Closing an energy window from both sides: 7 electrons in 7 orbitals of H₃C···H···SiH₃ with H1 1.48 Å from C and 1.58 Å from Si

The reacting complex H₃C···H···SiH₃, with H1 1.48 Å from C and 1.58 Å from Si, in a straight line. Bond lengths in Å: C–H3, C–H5 1.08. We keep 7 electrons in 7 localized ROHF/6-31G* orbitals of the doublet, and freeze the other 20. Filled in the mean field: 1 = σ(C–H5), 2 = σ(C–H3), 3 = σ(C–H1–Si). Half filled: 4 = sp(C) − sp(Si). Empty: 5 = σ*(C–H1–Si), 6 = σ*(C–H3), 7 = σ*(C–H5).

H = Σ h_pq E_pq + ½ Σ (pq|rs)(E_pq E_rs − δ_qr E_ps), where E_pq = a_p†a_q + b_p†b_q, and a and b annihilate up and down electrons. Our bounds are for this finite model, defined by these rounded integrals, with h_pq = h_qp, (pq|rs) = (qp|rs) = (rs|pq) and all others zero. Repulsion integrals under 15 were replaced by their mean field. All energies are in millihartree.
h11 = −3094, h22 = −3093, h33 = −2605, h44 = −2506, h55 = −1775, h66 = −2206, h77 = −2206, h12 = −156, h13 = −54, h14 = −84, h15 = −16, h16 = −62, h17 = −326, h23 = −54, h24 = −84, h25 = −16, h26 = −326, h27 = −62, h34 = −423, h35 = 172, h45 = −416, h46 = 22, h47 = 22, h56 = 29, h57 = 29, h67 = −13
(11|11) = 694, (11|22) = 402, (11|33) = 281, (11|44) = 388, (11|55) = 274, (11|66) = 415, (11|77) = 634, (22|22) = 694, (22|33) = 281, (22|44) = 388, (22|55) = 274, (22|66) = 634, (22|77) = 415, (33|33) = 541, (33|44) = 393, (33|55) = 497, (33|66) = 278, (33|77) = 278, (44|44) = 440, (44|55) = 371, (44|66) = 387, (44|77) = 388, (55|55) = 496, (55|66) = 273, (55|77) = 273, (66|66) = 633, (66|77) = 423, (77|77) = 633
(12|12) = 15, (14|14) = 27, (16|16) = 21, (17|17) = 152, (24|24) = 27, (26|26) = 152, (27|27) = 21, (34|34) = 89, (35|35) = 112, (45|45) = 69, (46|46) = 23, (47|47) = 23, (67|67) = 21
(11|12) = 19, (11|15) = 16, (11|26) = 91, (11|27) = 31, (11|34) = 94, (11|45) = 104, (11|46) = −27, (11|47) = 24, (11|56) = −15, (22|12) = 19, (22|16) = 31, (22|17) = 91, (22|25) = 16, (22|34) = 94, (22|45) = 104, (22|46) = 24, (22|47) = −27, (22|57) = −15, (33|14) = 30, (33|17) = 43, (33|24) = 30, (33|26) = 43, (33|34) = −22, (33|35) = −120, (44|14) = 23, (44|17) = 80, (44|24) = 23, (44|26) = 80, (44|34) = 68, (44|35) = −19, (44|45) = 77, (55|14) = 26, (55|17) = 47, (55|24) = 26, (55|26) = 47, (55|35) = −117, (66|16) = 23, (66|17) = 97, (66|34) = 95, (66|45) = 106, (66|46) = 15, (66|47) = −21, (77|26) = 97, (77|27) = 23, (77|34) = 95, (77|45) = 106, (77|46) = −21, (77|47) = 15
(12|16) = 15, (12|27) = 15, (14|17) = 18, (14|47) = 15, (16|67) = 18, (17|26) = 38, (17|34) = 31, (17|45) = 35, (17|47) = −18, (24|26) = 18, (24|46) = 15, (26|34) = 31, (26|45) = 35, (26|46) = −18, (27|67) = 18, (34|45) = 66

We want a narrow window on the energy E of the lowest doublet. Is the lower bound or the trial state more at fault? The variational 2-RDM (two-electron reduced density matrix) lower bound, or bootstrap, is a semidefinite program. Its unknowns are the one- and two-body moments (expectation values), and it minimizes ⟨H⟩ under conditions that the true state meets. The moments that it finds, the minimizer, need not be those of any state. They can be taken real, and averaged over spin rotations. For an open shell, averaging over rotations makes the program smaller but the bound weaker. We start with the sum rules ⟨N⟩ = 7, ⟨E_pq N⟩ = 7⟨E_pq⟩ and ⟨S²⟩ = ¾, and with ⟨O†O⟩ ≥ 0 for every O that removes two electrons (the P condition), adds two (Q) or moves one (G). At each step we try further conditions, going on to larger ones, up to a limit, if none gains much. We shortlist them by their results, and from that list keep the cheapest that gains at least nine tenths as much as the best. We then try some larger trial states, and take the smallest that would gain more than that condition did. As if full CI were out of reach, we allow at most 666 coefficients.

For orbital 1, say, α1 = a1†a1, β1 = b1†b1, α1′ = 1 − α1, n1 = E11, m1 = 2 − n1, q1 = n1 − 1, S1 is its spin, and s1 and d1 project on single and double occupation. A configuration lists the number of electrons in each orbital. The upper bound comes from a cheap configuration-interaction (CI) trial state, here CI in the configurations 2221000, 2021020, 0221002, 2211100, 2201200, 1121011, 2120110 and 1220101, at −12186.486. Its main configurations, with their weights rounded down, are 2221000 96.9%, 2211100 0.98%, 2021020 0.66%, 0221002 0.66%, 2201200 0.55%, 1121011 0.08%. We start from the minimizer's likeliest configuration, and add others, now and later, in order of their gains in perturbation theory. Numbers are computed in floating point unless they are called proved. Proved bounds are rounded outwards. Unproved energies and gains can be off by 1 in their last digit, as we round them so that they add up. Working uses the printed numbers, an expectation value given without working uses the unrounded moments, and a 0 may be a small number rounded.

Step 1. P, Q and G give −12200.247, which leaves a gap of 13.761. We show a few of the moments, rounded, in units of 10⁻⁴. We mostly pick ones that differ a lot from the trial state's, or that a test below depends on.
moment | meaning | trial state | minimizer
d5 | σ*(C–H1–Si) doubly occupied | 56 | 115
m2 | holes in σ(C–H3) | 148 | 225
s4 | orbital 4 singly occupied | 9989 | 9938
m3n5 | holes in σ(C–H1–Si) times electrons in σ*(C–H1–Si) | 322 | 481
m3q4 | holes in σ(C–H1–Si) times excess electrons in orbital 4 | 0 | 43
S4·S5 | spin correlation of orbital 4 and σ*(C–H1–Si) | −52 | −75
E53² | a pair from σ(C–H1–Si) to σ*(C–H1–Si) | −1473 | −1815
Against the trial state, the minimizer changes the terms of H that move no electrons by +18.42. Among the others, it saves most on moving a pair from σ(C–H1–Si) to σ*(C–H1–Si) (−3.83), then a pair from σ(C–H3) to σ*(C–H3) (−3.39), then a pair from σ(C–H5) to σ*(C–H5) (−3.38).

Erdahl's T1 condition is ⟨O†O + OO†⟩ ≥ 0 for any sum O of products of three annihilators. The three-body terms cancel. T2 is like T1, but for products of a creator followed by two annihilators. The negative eigenvalues of the whole T1 matrix, over spin orbitals, add up to −1563 in those units, with most weight on products of the orbitals 345 (14%), 246 (8%), 147 (8%) and 135 (4%). Those of T2 add up to −6856, led by 5†45 (4%), 3†34 (4%), 4†35 (3%) and 5†35 (3%).

To find the numbered tests, we scan thousands of simple inequalities at the minimizer, and pick a few that it breaks, favouring short ones with a large estimated gain.

(1) X = α4 + α5 − α3′ takes integer values, so X(X − 1) ≥ 0.
⟨½X(X − 1)⟩ = ⟨α3′ − α3′α4 − α3′α5 + α4α5⟩ = 140 − 99 − 117 + 41 = −35, which is impossible. The trial state gives 0.

(2) The spin of orbital 4 can couple to σ*(C–H1–Si) only while that holds one electron, and S4·S5 is −¾ in a singlet and ¼ in a triplet. So S4·S5 ≥ −¾ s5.
⟨¾ s5 + S4·S5⟩ = ¾(40) + (−75) = −45, which is impossible. The trial state gives 30.

Braces limit O to some orbitals. Three sets in braces give the orbitals for each of O's three factors. Doublet or quartet limits O to that spin. We can ask that a few orbitals have a positive reduced density matrix, with only the electron numbers and spins that the other orbitals can complete. Its higher moments are new unknowns, shared with any other condition on those orbitals.
A condition's cost is its number of Lagrange multipliers: one for an equation or inequality, and r(r + 1)/2 for each spin block with r rows, which makes 3724 for P, Q and G. Its least eigenvalue is that of its matrix at the current minimizer, in the moments' units, with a row for each distinct product of operators. Its gain is the rise in the bound when we add it and solve again. A density matrix has a row for each allowed state. Higher moments are chosen to make the least eigenvalue as large as possible, even where kept conditions share them.
To search for good orbitals for a type of condition, we estimate the gains of many choices, solve with up to three of the most promising, and list the best. Other candidates may just take the orbitals of a numbered test. In all we solve with 11 conditions, and list 7.
condition | cost | least eigenvalue | gain
(1) alone | 1 | – | 0.698
density matrix of {4,5} | 15 | −8.7 | 0.194
(2) for every choice of orbitals | 42 | – | 0.198
quartet T1 on {1,2,3,4,5} | 55 | −36 | 0.714
density matrix of {2,4,6} | 105 | −5.2 | 1.249
T2 on {3,5}†{3,4}{3,4,5} | 157 | −59 | 0.942
density matrices of {1,4,7}, {2,4,6} and {3,4,5} | 315 | −5.2 | 3.776
We keep the density matrices of {1,4,7}, {2,4,6} and {3,4,5}, and the gap falls to 9.985.

We can also lower the upper bound. The trial state has 15 coefficients, one for each spin-adapted configuration, and we try some with more.
trial state | coefficients | fall in energy
the same CI with 2112010 and 1212001 added | 19 | 1.269
the same CI with 2112010, 1212001, 2121010 and 1221001 added | 23 | 2.241
the same CI with 2112010, 1212001, 2121010, 1221001, 2022010, 0222001, 2212000 and 2120020 added | 27 | 3.321
CISD (up to two electrons moved from 2221000) | 169 | 4.608
We move to CISD (up to two electrons moved from 2221000), at −12191.094, and the gap falls to 5.377.

Step 2.
moment | meaning | trial state | minimizer
m1n7 | holes in σ(C–H5) times electrons in σ*(C–H5) | 303 | 372
m2n5 | holes in σ(C–H3) times electrons in σ*(C–H1–Si) | 6 | 150
n5n6 | electrons in σ*(C–H1–Si) times electrons in σ*(C–H3) | 5 | 150
n6n7 | electrons in σ*(C–H3) times electrons in σ*(C–H5) | 8 | 131
E62² | a pair from σ(C–H3) to σ*(C–H3) | −1614 | −1746

The negative eigenvalues of T1 add up to −1564, led by 127 (5%), 126 (5%), 147 (5%) and 246 (5%). Those of T2 add up to −6848, led by 4†35 (2%), 2†17 (2%), 1†26 (2%) and 6†17 (2%).

(3) This tests the amplitude for moving a pair from σ*(C–H3) to σ*(C–H5) with the T2 operators u = a6†a1a7, v = b7†a1b6 and w = a6†a1a5, writing (u,v) for ⟨u†v + vu†⟩.
(u,u) = ⟨α1α6′α7 + α1′α6α7′⟩ = ⟨α7 + α1′α6 − α1′α7 − α6α7⟩ = 104 + 30 − 99 − 35 = 0
(v,v) = ⟨α1β6β7′ + α1′β6′β7⟩ = ⟨β6 − α1′β6 + α1′β7 − β6β7⟩ = 104 − 36 + 87 − 35 = 120
(w,w) = ⟨α1α5α6′ + α1′α5′α6⟩ = ⟨α5 − α1′α5 + α1′α6 − α5α6⟩ = 128 − 39 + 30 − 37 = 82
(u,v) = ⟨a7†b7†b6a6⟩ = 36
(u,w) = ⟨a7†a5 − a7†a5α1′ − a7†a5α6⟩ = −6 − (−1) − (−25) = 20
(v,w) = ⟨a5†b7†b6a6⟩ = 3
For O = 7u − 2v − w, (O,O) = 49(0) + 4(120) + 82 − 28(36) − 14(20) + 4(3) = −714, which is impossible. The trial state gives 621.

T2′ extends T2 by letting each of its two squares add its own single annihilators, on any of the same orbitals, to O.
We solve with 16 conditions, and list 9.
condition | cost | least eigenvalue | gain
(3) with any coefficients | 6 | −13 | 0.082
density matrix of {2,4,6} | 105 | 0 | 0.000
T1 on {1,2}{6,7}{1,2,5,6} | 289 | −21 | 0.304
T2′ on {1,6,7}†{2}{2,6,7} | 297 | −16 | 0.100
quartet T1 | 630 | −21 | 0.261
density matrix of {1,2,6,7} | 943 | −0.78 | 0.978
T2′ on {2,5,6,7}†{1,6,7}{2,6,7} | 2511 | −37 | 0.533
T1 on {1,2,4,5,6,7} | 2695 | −36 | 1.228
T1 on {5,6,7}{1,2,3,4}{1,4,6,7} | 2724 | −38 | 1.531
The last addition has cut the gain of the density matrix of {2,4,6} from 1.249 to 0.000. We keep T1 on {5,6,7}{1,2,3,4}{1,4,6,7}, and the gap falls to 3.846.

trial state | coefficients | fall in energy
the same CI with 2011120, 0211102 and 0021022 added | 174 | 0.699
multireference CISD (up to two electrons moved from 2221000, 2211100 or 2021020) | 404 | 1.058
CISDT (up to three electrons moved from 2221000) | 465 | 0.681
CI with at most three singly occupied orbitals | 560 | −0.428
The condition gained more, so the trial state stays.

Step 3.
moment | meaning | trial state | minimizer
m1m2 | holes in σ(C–H5) times holes in σ(C–H3) | 10 | 99
m3n6 | holes in σ(C–H1–Si) times electrons in σ*(C–H3) | 5 | 95
n5n6 | electrons in σ*(C–H1–Si) times electrons in σ*(C–H3) | 5 | 95
E62² | a pair from σ(C–H3) to σ*(C–H3) | −1614 | −1718
E71² | a pair from σ(C–H5) to σ*(C–H5) | −1611 | −1713
Against the trial state, the minimizer changes the terms of H that move no electrons by +8.18. Among the others, it saves most on moving a pair from σ(C–H3) to σ*(C–H3) (−1.57), then a pair from σ(C–H5) to σ*(C–H5) (−1.56), then a pair from σ(C–H1–Si) to σ*(C–H1–Si) (−1.42).

The negative eigenvalues of T1 add up to −303, led by 236 (10%), 144 (7%), 244 (7%) and 235 (5%). Those of T2 add up to −1507, led by 4†35 (5%), 2†17 (4%), 1†26 (3%) and 2†26 (3%).

We solve with 10 conditions, and list 7.
condition | cost | least eigenvalue | gain
density matrices of {1,2,3}, {1,2,6}, {1,2,7} and {2,3,6} | 420 | −1.2 | 0.224
quartet T1 | 630 | −2.2 | 0.028
T1 on {1,7}{1,2,6,7}{2,3,4,6,7} | 1008 | −6.4 | 0.203
T1 on {1,2,4,5,6,7} | 2695 | −18 | 0.343
T2 on {1,2,3,4,6}†{1,4,6}{2,4,6} | 2950 | −11 | 0.086
all of T1 | 6958 | −23 | 0.968
T2 on {1,2,3,4,5,6}†{1,2,4}{2,4,6,7} | 8745 | −13 | 0.174
We keep all of T1, and the gap falls to 2.878.

trial state | coefficients | fall in energy
the same CI with 2011120, 0211102 and 0021022 added | 174 | 0.699
the same CI with 2011120, 0211102, 0021022, 2001220, 0201202, 1111111, 1020121 and 0120112 added | 194 | 1.104
multireference CISD (up to two electrons moved from 2221000 or 2211100) | 319 | 0.599
multireference CISD (up to two electrons moved from 2221000, 2211100 or 2021020) | 404 | 1.058
We move to the same CI with 2011120, 0211102, 0021022, 2001220, 0201202, 1111111, 1020121 and 0120112 added, at −12192.198, and the gap falls to 1.774.

Step 4.
moment | meaning | trial state | minimizer
m1m2 | holes in σ(C–H5) times holes in σ(C–H3) | 13 | 73
m1n6 | holes in σ(C–H5) times electrons in σ*(C–H3) | 16 | 70
m2n7 | holes in σ(C–H3) times electrons in σ*(C–H5) | 16 | 70
E53² | a pair from σ(C–H1–Si) to σ*(C–H1–Si) | −1514 | −1587
E62E54 | electrons from σ(C–H3) to σ*(C–H3) and from orbital 4 to σ*(C–H1–Si) | −337 | −440

The whole T1 matrix has hardly any negative part. The negative eigenvalues of T2 add up to −227, led by 4†35 (11%), 5†45 (7%), 6†26 (6%) and 7†17 (6%).

We solve with 8 conditions, and list 7.
condition | cost | least eigenvalue | gain
quartet T1 | 630 | 0 | 0.000
density matrix of {1,3,4,5} | 943 | −0.07 | 0.079
density matrices of {1,3,4,5} and {2,3,4,5} | 1886 | −0.07 | 0.154
T1 on {1,2,4,5,6,7} | 2695 | 0.01 | 0.000
T2 on {1,2,3,4,5,6}†{4,5}{2,3,4,5} | 3093 | −1.1 | 0.008
quartet T2 | 10878 | −1.7 | 0.029
T2′ on {1,2,4,5,6,7}†{1,2,4}{1,2,4,6,7} | 11076 | −6.4 | 0.151
We keep the density matrices of {1,3,4,5} and {2,3,4,5}, and the gap falls to 1.620.

trial state | coefficients | fall in energy
the same CI with 1012021, 0112012 and 1101211 added | 203 | 0.063
the same CI with 1012021, 0112012, 1101211, 2012020, 0212002, 0121012, 1021021 and 2101210 added | 211 | 0.128
The condition gained more, so the trial state stays.

We stop here, as the conditions' gains have become small next to their total so far.

These four additions cost 11883. Leaving out each addition in turn would lose 0.299, 0.000, 0.673 and 0.154. So T1 on {5,6,7}{1,2,3,4}{1,4,6,7} could now be dropped. For comparison, with the last trial state, P, Q and G would leave 2.147 with all of T1 at a cost of 6958, or 0.408 with all of T2′ at a cost of 74781.

For the member of the multiplet with Sz = S, which S₊ annihilates, instead of the average over rotations, P, Q and G alone would cost 10675 and leave an energy gap of 2.939.

For the conditions that we kept, the Lagrange multipliers write H as a constant plus terms with nonnegative expectation values (a sum-of-squares certificate, too long to print). Rounding them and the trial state, checking in exact arithmetic and rounding the result outwards proves −12193.819 ≤ E ≤ −12192.197.
Evaluating the certificate in the trial state shows where the remaining gap is, rounded so as to add up: 0.052 in P, 0.019 in Q, 0.517 in G, 0.038 in the density matrices of {1,4,7}, {2,4,6} and {3,4,5}, 0.827 in all of T1 and 0.167 in the density matrices of {1,3,4,5} and {2,3,4,5}. The other condition has under 0.001. Full CI, which is affordable here, gives −12192.447, so 0.249 of the gap is the trial state's own error.